The second gap of the optical superlattice 6 cos 2x + 10 cos 4x − 12 cos 6x + 5 cos 8x

An atom on the infinite line has H = −d²/dx² + V with V = 6 cos 2x + 10 cos 4x − 12 cos 6x + 5 cos 8x, of period π, in recoil units. Bound the gap between bands 2 and 3.

Bounds are rounded outwards (lower ones down, upper ones up). Percentages, and bounds on the gap for this V, come from the printed numbers.

V is even, so by Floquet theory gap n lies between the levels aₙ and bₙ that grow out of cos nx and sin nx. Here they are a₂ and b₂, of period π. Subdividing the period proves V ≥ v = −22.6, against −33 from the amplitudes alone.

a₂ is the second level among 1, cos 2x, cos 4x, …, where
V × 1 = 6 cos 2x + 10 cos 4x − 12 cos 6x + 5 cos 8x
V cos 2x = 3 + 5 cos 2x − 3 cos 4x + 7.5 cos 6x − 6 cos 8x + 2.5 cos 10x
V cos 4x = 5 − 3 cos 2x + 2.5 cos 4x + 3 cos 6x + 5 cos 8x − 6 cos 10x + 2.5 cos 12x
V cos 6x = −6 + 7.5 cos 2x + 3 cos 4x + 3 cos 8x + 5 cos 10x − 6 cos 12x + 2.5 cos 14x
Twice the mean of f(H − E)g, for f and g up to cos 6x, is the matrix

  [−2E, 6, 10, −12]
  [6, 9 − E, −3, 7.5]
  [10, −3, 18.5 − E, 3]
  [−12, 7.5, 3, 36 − E]

At E = 10.27 its pivots in Gaussian elimination (exact in sign) are −20.5, 0.483, 13.1 and −0.685. As two are negative, min–max gives a₂ < 10.27. On the omitted waves H − E ≥ q² + v − E, where q ≥ 8 is the wave number. So the Schur complement is at least the matrix minus Σ uuᵀ/(q² + v − E), with u each wave's column of couplings. For the lower bound take E = 9.57:

omitted | u | denominator
cos 8x | (5, −6, 5, 3) | 64 − 22.6 − 9.57 = 31.83
cos 10x | (0, 2.5, −6, 5) | 100 − 22.6 − 9.57 = 67.83
cos 12x | (0, 0, 2.5, −6) | 144 − 22.6 − 9.57 = 111.83
cos 14x | (0, 0, 0, 2.5) | 196 − 22.6 − 9.57 = 163.83

The entries that change are
(1, 1): −19.14 − 25/31.83 ≈ −19.92542
(1, 2): 6 + 30/31.83 ≈ 6.94251
(1, 3): 10 − 25/31.83 ≈ 9.21458
(1, 4): −12 − 15/31.83 ≈ −12.47125
(2, 2): −0.57 − 36/31.83 − 6.25/67.83 ≈ −1.79315
(2, 3): −3 + 30/31.83 + 15/67.83 ≈ −1.83635
(2, 4): 7.5 + 18/31.83 − 12.5/67.83 ≈ 7.88122
(3, 3): 8.93 − 25/31.83 − 36/67.83 − 6.25/111.83 ≈ 7.55795
(3, 4): 3 − 15/31.83 + 30/67.83 + 15/111.83 ≈ 3.10516
(4, 4): 26.43 − 9/31.83 − 25/67.83 − 36/111.83 − 6.25/163.83 ≈ 25.41861

The pivots become −19.9, 0.626, 8.80 and 0.892. As only one is negative, a₂ ≥ 9.57.

b₂ is the lowest level among sin 2x, sin 4x, sin 6x, …, where
V sin 2x = −5 sin 2x + 9 sin 4x + 2.5 sin 6x − 6 sin 8x + 2.5 sin 10x
V sin 4x = 9 sin 2x − 2.5 sin 4x + 3 sin 6x + 5 sin 8x − 6 sin 10x + 2.5 sin 12x
V sin 6x = 2.5 sin 2x + 3 sin 4x + 3 sin 8x + 5 sin 10x − 6 sin 12x + 2.5 sin 14x
V sin 8x = −6 sin 2x + 5 sin 4x + 3 sin 6x + 3 sin 10x + 5 sin 12x − 6 sin 14x + 2.5 sin 16x
Up to sin 8x the matrix is

  [−1 − E, 9, 2.5, −6]
  [9, 13.5 − E, 3, 5]
  [2.5, 3, 36 − E, 3]
  [−6, 5, 3, 64 − E]

At E = −6.16 its pivots are 5.16, 3.96, 40.5 and −0.286. As one is negative, b₂ < −6.16. For the lower bound take E = −6.48:

omitted | u | denominator
sin 10x | (2.5, −6, 5, 3) | 100 − 22.6 + 6.48 = 83.88
sin 12x | (0, 2.5, −6, 5) | 144 − 22.6 + 6.48 = 127.88
sin 14x | (0, 0, 2.5, −6) | 196 − 22.6 + 6.48 = 179.88
sin 16x | (0, 0, 0, 2.5) | 256 − 22.6 + 6.48 = 239.88

The entries that change are
(1, 1): 5.48 − 6.25/83.88 ≈ 5.40549
(1, 2): 9 + 15/83.88 ≈ 9.17883
(1, 3): 2.5 − 12.5/83.88 ≈ 2.35098
(1, 4): −6 − 7.5/83.88 ≈ −6.08941
(2, 2): 19.98 − 36/83.88 − 6.25/127.88 ≈ 19.50194
(2, 3): 3 + 30/83.88 + 15/127.88 ≈ 3.47495
(2, 4): 5 + 18/83.88 − 12.5/127.88 ≈ 5.11684
(3, 3): 42.48 − 25/83.88 − 36/127.88 − 6.25/179.88 ≈ 41.86570
(3, 4): 3 − 15/83.88 + 30/127.88 + 15/179.88 ≈ 3.13916
(4, 4): 70.48 − 9/83.88 − 25/127.88 − 36/179.88 − 6.25/239.88 ≈ 69.95102

The pivots become 5.41, 3.92, 40.8 and 0.573. As none is negative, b₂ ≥ −6.48.

So 15.73 ≤ a₂ − b₂ ≤ 16.75. With other numbers of waves in each sector:

waves | b₂ | a₂ | uncertainty/gap | time
2 | [−6.9, −5.3] | [−7, 11] | 121% | 2 ms
3 | [−6.9, −5.3] | [9.0, 10.7] | 20% | 2 ms
4 | [−6.48, −6.16] | [9.57, 10.27] | 6.3% | 2 ms
5 | [−6.4117, −6.4027] | [9.826, 9.922] | 0.65% | 2 ms
6 | [−6.4113, −6.4047] | [9.847, 9.859] | 0.11% | 2 ms
7 | [−6.4108, −6.4092] | [9.8486, 9.8545] | 0.046% | 3 ms
8 | [−6.410637, −6.410581] | [9.84926, 9.84987] | 0.0041% | 2 ms
9 | [−6.4106334, −6.4106293] | [9.8493189, 9.8493279] | 8.1×10⁻⁵% | 2 ms

The gap therefore lies in [16.2599482, 16.2599613].

Perturbatively, a₂ − b₂ is about twice the amplitude for scattering from wave number −2 to 2. Keeping only forward steps:
−2 → 0 → 2: 3×3/4 ≈ 2.25
−2 → 2: 5
Twice their sum is about 14.5, which is 0.892 times the true value.

Changing one amplitude:

amplitude of cos 8x | a₂ − b₂
−5 | [16.0, 16.1]
0 | [16.0, 16.1]
2.5 | [16.1, 16.2]
5 | [16.2, 16.3]
10 | [16.6, 16.7]
15 | [17.1, 17.2]